Charge transfer with three strictly correlated electrons on 11 sites of a triangular lattice

A finite lattice model has three electrons, at most one per site. Along two unit vectors at 60°, the sites are A (4,0), B (3,1), C (1,2), D (2,2), E (3,2), F (1,3), G (2,3), H (0,4), J (1,4), K (2,4), L (2,5):

      A
     B
  C D E
   F G
  H J K
       L

The Coulomb pair energy 120/r is rounded to w = 120, 69, 60, 45, 40, 35, 33, 30, 28 at squared distances r² = 1, 3, 4, 7, 9, 12, 13, 16, 19. For 0 ≤ x ≤ 0.5 the mean occupations are ρ = A x, B 0.25, C 0.25, D 0.5 − x, E 0.35, F 0.35, G 0.4, H 0.2, J 0.3, K 0.3, L 0.1. A plan is a mixture of configurations (lists of occupied sites) with these means, and V(x) is the least mean repulsion of any plan.

The pair energies are
    B  C   D   E   F   G   H   J   K   L
A 120 45  60  69  40  45  30  33  35  28
B     69 120 120  60  69  40  45  45  33
C        120  60 120  69  69  60  45  33
D            120 120 120  60  69  60  40
E                 69 120  45  60  69  45
F                    120 120 120  69  45
G                         69 120 120  60
H                            120  60  45
J                                120  69
K                                    120

Lower bounds. For a potential u on the sites, let c be the least of repulsion minus summed u over the 165 configurations. Averaging over a plan gives V(x) ≥ c + Σ u_i ρ_i(x), a line of slope u_A − u_D. Each u below is optimal at the stated x, and a configuration that attains c is in brackets.
1. At x = 0, u = (2, 56, 62, 131, 89, 104, 123, 29, 63, 48, 0) has c = 162 − 196 = −34 (ADJ) and Σuρ = 250.85 − 129x, so V ≥ 216.85 − 129x.
2. At x = 0.5, u = (9, 39, 27, 72, 72, 72, 108, 12, 66, 48, 0) has c = 159 − 144 = 15 (ACG) and Σuρ = 182.7 − 63x, so V ≥ 197.7 − 63x.
3. Lines 1 and 2 cross at x ≈ 0.29, where u = (0, 43, 56, 114, 76, 102, 130, 32, 75, 56, 3) has c = 159 − 186 = −27 (ACG) and Σuρ = 242.05 − 114x, so V ≥ 215.05 − 114x.
4. Lines 1 and 3 cross at x = 0.12, where u = (2, 50, 58, 121, 83, 100, 123, 29, 63, 48, 0) has c = 159 − 183 = −24 (ACG) and Σuρ = 239.85 − 119x, so V ≥ 215.85 − 119x.
5. Lines 2 and 3 cross at x ≈ 0.34, where u = (0, 34, 34, 83, 67, 80, 116, 19, 70, 51, 3) has c = 159 − 150 = 9 (ACG) and Σuρ = 196.75 − 83x, so V ≥ 205.75 − 83x.
6. Lines 3 and 4 cross at x = 0.16, where u = (0, 44, 56, 115, 77, 102, 125, 31, 69, 50, 2) has c = 159 − 181 = −22 (ACG) and Σuρ = 237.25 − 115x, so V ≥ 215.25 − 115x.
7. Lines 2 and 5 cross at x ≈ 0.40, where u = (10, 41, 28, 74, 74, 74, 110, 13, 67, 48, 0) has c = 159 − 148 = 11 (ACG) and Σuρ = 187.15 − 64x, so V ≥ 198.15 − 64x.

Upper bounds. At both ends, and wherever the highest line changes, a plan attains it:
x = 0: 0.2 CEJ + 0.2 DGH + 0.15 BFK + 0.1 DEJ + 0.1 DFK + 0.1 DGL + 0.05 BCG + 0.05 BFG + 0.05 EFK costs 0.2·180 + 0.2·249 + 0.15·174 + 0.1·249 + 0.1·249 + 0.1·220 + 0.05·207 + 0.05·249 + 0.05·207 = 216.85.
Lines 1 and 4, x = 1/10 = 0.1: 0.2 CEJ + 0.2 DGH + 0.15 BFK + 0.15 EFK + 0.1 ADJ + 0.1 DGL + 0.05 BCG + 0.05 BFG costs 0.2·180 + 0.2·249 + 0.15·174 + 0.15·207 + 0.1·162 + 0.1·220 + 0.05·207 + 0.05·249 = 203.95.
Lines 4 and 6, x = 0.6/4 = 0.15: 0.2 CEJ + 0.15 BFK + 0.15 DGH + 0.15 EFK + 0.1 ADJ + 0.1 DGL + 0.05 ACG + 0.05 BFG + 0.05 BGH costs 0.2·180 + 0.15·174 + 0.15·249 + 0.15·207 + 0.1·162 + 0.1·220 + 0.05·159 + 0.05·249 + 0.05·178 = 198.
Lines 6 and 3, x = 0.2: 0.2 CEJ + 0.15 BFK + 0.15 EFK + 0.1 ADJ + 0.1 BGH + 0.1 DGH + 0.1 DGL + 0.05 ACG + 0.05 AFG costs 0.2·180 + 0.15·174 + 0.15·207 + 0.1·162 + 0.1·178 + 0.1·249 + 0.1·220 + 0.05·159 + 0.05·205 = 192.25.
Lines 3 and 5, x = 9.3/31 = 0.3: 0.25 EFK + 0.2 ADJ + 0.2 BGH + 0.1 CEJ + 0.1 CGL + 0.05 ACG + 0.05 AFG + 0.05 BFK costs 0.25·207 + 0.2·162 + 0.2·178 + 0.1·180 + 0.1·162 + 0.05·159 + 0.05·205 + 0.05·174 = 180.85.
Lines 5 and 7, x = 7.6/19 = 0.4: 0.2 AGH + 0.2 CEJ + 0.15 BFK + 0.15 EFK + 0.1 ADJ + 0.1 BGL + 0.05 ACG + 0.05 AFG costs 0.2·144 + 0.2·180 + 0.15·174 + 0.15·207 + 0.1·162 + 0.1·162 + 0.05·159 + 0.05·205 = 172.55.
Lines 7 and 2, x = 0.45: 0.2 AGH + 0.2 BFK + 0.15 CEJ + 0.1 ACG + 0.1 EFK + 0.05 ADJ + 0.05 AEJ + 0.05 AGJ + 0.05 BGL + 0.05 EFL costs 0.2·144 + 0.2·174 + 0.15·180 + 0.1·159 + 0.1·207 + 0.05·162 + 0.05·162 + 0.05·198 + 0.05·162 + 0.05·159 = 169.35.
x = 0.5: 0.2 AGH + 0.2 BFK + 0.15 CEJ + 0.1 ACG + 0.1 AEJ + 0.05 AFK + 0.05 AGJ + 0.05 BGL + 0.05 EFK + 0.05 EFL costs 0.2·144 + 0.2·174 + 0.15·180 + 0.1·159 + 0.1·162 + 0.05·144 + 0.05·198 + 0.05·162 + 0.05·207 + 0.05·159 = 166.2.
Mixing neighbouring plans attains it in between, so V is exact throughout. Its greatest sag below its end-to-end chord is 5.61, and relative to that the largest gap was 45% with 2 lines, 22% with 3 or 4 and 0.85% with 5 or 6.

At a kink two potentials are optimal, so their difference stops a combination of counts n from fluctuating:
x | slope | in every optimal plan
0.1 | −129 → −119 | 5n(D) + 3n(BE) + 2n(CF) = 5, and also n(BDE) = 1
0.15 | −119 → −115 | n(J) − n(AC) − 2n(BDE) = −2
0.2 | −115 → −114 | 7n(JK) + 6n(G) + 2n(HL) + n(ACF) = 8
0.3 | −114 → −83 | 22n(AL) + 17n(JK) + 13n(BE) + 9n(H) + 8n(G) − 9n(D) = 30, and also n(ABEL) = 1
0.4 | −83 → −64 | 16n(A) + 13n(BE) + 3n(JKL) − 3n(D) = 16, and also n(ABE) = 1
0.45 | −64 → −63 | 2n(KL) + n(ACHJ) = 2
For any bias b between −114 and −83, V(x) − bx is least at x = 0.3.